Bose–Bose mixture on the chain of linked triangles at filling 1/2 + 1/4

Each site of the infinite chain of linked triangles (each triangle has a base AA and a tip B, and a link joins each base to the next) holds any number of bosons a and b, with n = n_a + n_b. An A site (2/3 of all) has 1 tip bond, 1 base bond and 1 link bond, and a B site has 2 tip bonds.
H = −Σ_tip K_ij − 2 Σ_base K_ij − ¼ Σ_link K_ij + Σ u_i, with K_ij = a_i†a_j + ¼b_i†b_j + h.c. and u = 8n_a(n_a − 1) + 8n_b(n_b − 1) + 24n_a n_b.
Bound e, the lowest energy per site at mean density ⟨n_a⟩ = 1/2 and ⟨n_b⟩ = 1/4.

Bounds and percentage ranges are rounded outwards (lower ends down, upper ends up), and the tail's coefficients down. Gaps and other percentages come from the printed numbers.

Anderson's bound writes H as a sum of overlapping cluster Hamiltonians h, each at least its lowest level. A chemical potential handles the density: replacing u by v = u − 0.94n_a − 1.66n_b shifts e by −0.885. Each h conserves N = Σ n, so small N can be diagonalized (levels at or near the minimum are rounded down, to certified floors). For the tail of large N, h is bounded by a sum of one-site floors, since K_ij ≤ κ_i + κ_j with κ = n_a + ¼n_b, and minimizing over the composition gives u ≥ 8n² − 8n. Of the coefficients of n_a and n_b, the lower is used for n.
A tip bond, from A to B, has h = −K₁₂ + (4/13)v₁ + ½v₂. On |0, ab⟩, |b, a⟩, |a, b⟩, |ab, 0⟩ it is [10.7, −1/4, −1, 0; −1/4, −51/52, 0, −1; −1, 0, −291/260, −1/4; 0, −1, −1/4, 428/65]. For N = 0…2 the lowest levels, with their (N_a, N_b), are 0, −1.3837 (1, 0), −1.3806 (0, 2). For whole n the floor is (32/13)n² − 3.7508n ≥ 5n − 7.6555 on A and 4n² − 5.47n ≥ 5n − 6.47 on B, so h ≥ 5N − 14.1255, which is at least 0.8745 from N = 3 on.
A base bond has h = −2K₁₂ + (8/13)(v₁ + v₂). On |a, b⟩, |ab, 0⟩ (symmetrized) it is [−1.6, −5/2; −5/2, 856/65]. For N = 0…2 the lowest levels, with their (N_a, N_b), are 0, −2.57847 (1, 0), −2.5771 (2, 0). For whole n the floor is (64/13)n² − 7.5016n ≥ 8n − 11.311 on each end, so h ≥ 8N − 22.622, which is at least 1.378 from N = 3 on.
A link bond has 1/8 times the h of a base bond.
So e ≥ 0.885 + 2/3 × (−1.3837) + 1/3 × (−2.57847) + 1/3 × (−0.32231) ≥ −1.0044.

For the star of bonds around an A site, let h be 0.73u − 0.46n_a − 1.36n_b at the centre, plus 0.5u − 0.25n_a − 0.73n_b − K for its tip neighbour, plus 0.26u − 0.06n_a − 0.1n_b − K for its base neighbour, plus 0.01u + 0.02n_a − 0.125K for its link neighbour. For N = 0…7 the lowest levels, with their (N_a, N_b), are 0, −1.7374 (1, 0), −2.2426 (2, 0), −2.2521 (0, 3), −2.25258 (0, 4), −2.0931 (0, 5), −1.7737 (0, 6), −1.2942 (0, 7), and none is below −0.6547 from there to N = 10. For whole n the floor is 5.84n² − 8.425n ≥ 1.05n − 3.635 on the centre, 4n² − 5.25n ≥ 1.05n − 2.3 on one tip, 2.08n² − 3.14n ≥ 1.05n − 2.11 on one tip and 0.08n² − 0.185n ≥ 1.05n − 4.76 on one tip, so h ≥ 1.05N − 12.805, which is at least −1.255 from N = 11 on. The stars add up to H with u replaced by u − 0.5n_a − 1.46n_b, so e ≥ 0.615 + 2/3 × (−2.25258) ≥ −0.8868.

Trial states bound e from above. The best Gutzwiller product of one-site states that was found without phase separation has probabilities P(0), P(1), … ≈ 0.322, 0.668, 0.010, <0.001, … with |⟨a⟩| = 0.56 and |⟨b⟩| = 0.17 on A, and 0.132, 0.864, 0.004, <0.001, … with |⟨a⟩| = 0.25 and |⟨b⟩| = 0.31 on B. From its unrounded amplitudes, on-site energy 0.1399 and hopping −0.6733 give e ≤ −0.5334. Products of clusters of 2 and 1 sites, holding all the base bonds, give −0.6681. Matrix-product states of bond dimension 2, 4, 8 and 12 give −0.7184, −0.8617, −0.8692 and −0.8692. Separating the species, each at density 3/4, in a matrix-product state, gives 2/3 × (−1.0274) + 1/3 × (−0.1958), or e ≤ −0.7502.

In the table, a cluster's bonds first have equal weights within a class, each with its share of its ends. Then each u, n_a, n_b and bond gets its own weight. The chemical potential is optimized for every entry. Sectors up to the listed N (lower for a row's smaller clusters) are certified one by one, on symmetric states, which hold the lowest level by Perron–Frobenius. A double star is a bond and every bond that touches it. A star's rim is the bonds among its tips. 'With all neighbours' adds every adjacent site, and all bonds among them. An asterisk means that the tail's floor is reached, so a higher N could do better. Gaps from the reweighted bounds to −0.8692 are relative to T = 1.03, the size of the hopping energy in the matrix-product state.
clusters | sites | N ≤ | states in the largest sector | e ≥ (equal) | e ≥ (reweighted) | gap | seconds
bonds | 2, 2, 2 | 18 | 100 | −1.0032 | −0.9568 | 8.5% | 3
pairs of adjacent bonds of one class + base bonds + link bonds | 3, 2, 2 | 6 | 52 | −0.9872 | −0.9424 | 7.1% | 0.2
triangles + link bonds | 3, 2 | 6 | 52 | −0.9354 | −0.9327 | 6.2% | 0.2
stars | 4, 3 | 8 | 1225 | −0.9362 | −0.8838 | 1.4% | 4
stars with their rims | 4, 3 | 8 | 1225 | −0.9039 | −0.8812* | 1.2% | 4
triangles with all neighbours | 5 | 12 | 22100 | −0.8940 | −0.8780* | 0.85% | 48
double stars | 4, 5, 6 | 10 | 31752 | −0.9004* | −0.8775* | 0.81% | 36
bonds with all neighbours | 4, 5, 6 | 10 | 31752 | −0.8947* | −0.8761 | 0.67% | 33

For the bonds with all neighbours, leaving the weights of n, of u or of the bonds unoptimized gives −0.8885, −0.8795 or −0.8815. With all weights free, also making equivalent sites agree on every P(n) up to n = 4 gives −0.8754. Thus −0.8754 ≤ e ≤ −0.8692, and the Gutzwiller bound is too high by 32% to 34% of T.

With the hopping scaled by s, using reweighted stars with their rims:
s | e ≥ | Gutzwiller e ≤
1/4 | −0.1855 | −0.1105
1/2 | −0.3961 | −0.2347
3/4 | −0.6290 | −0.3749
5/4 | −1.1501 (limited by the tail) | −0.7119
3/2 | −1.4335 (limited by the tail) | −0.9112
2 | −2.0363 (limited by the tail) | −1.3677
As e is concave in s, the true hopping energy at s = 1 is at least (−1.1501 + 0.8692)/0.25 = −1.1236 and at most (−0.8692 + 0.629)/0.25 = −0.9608.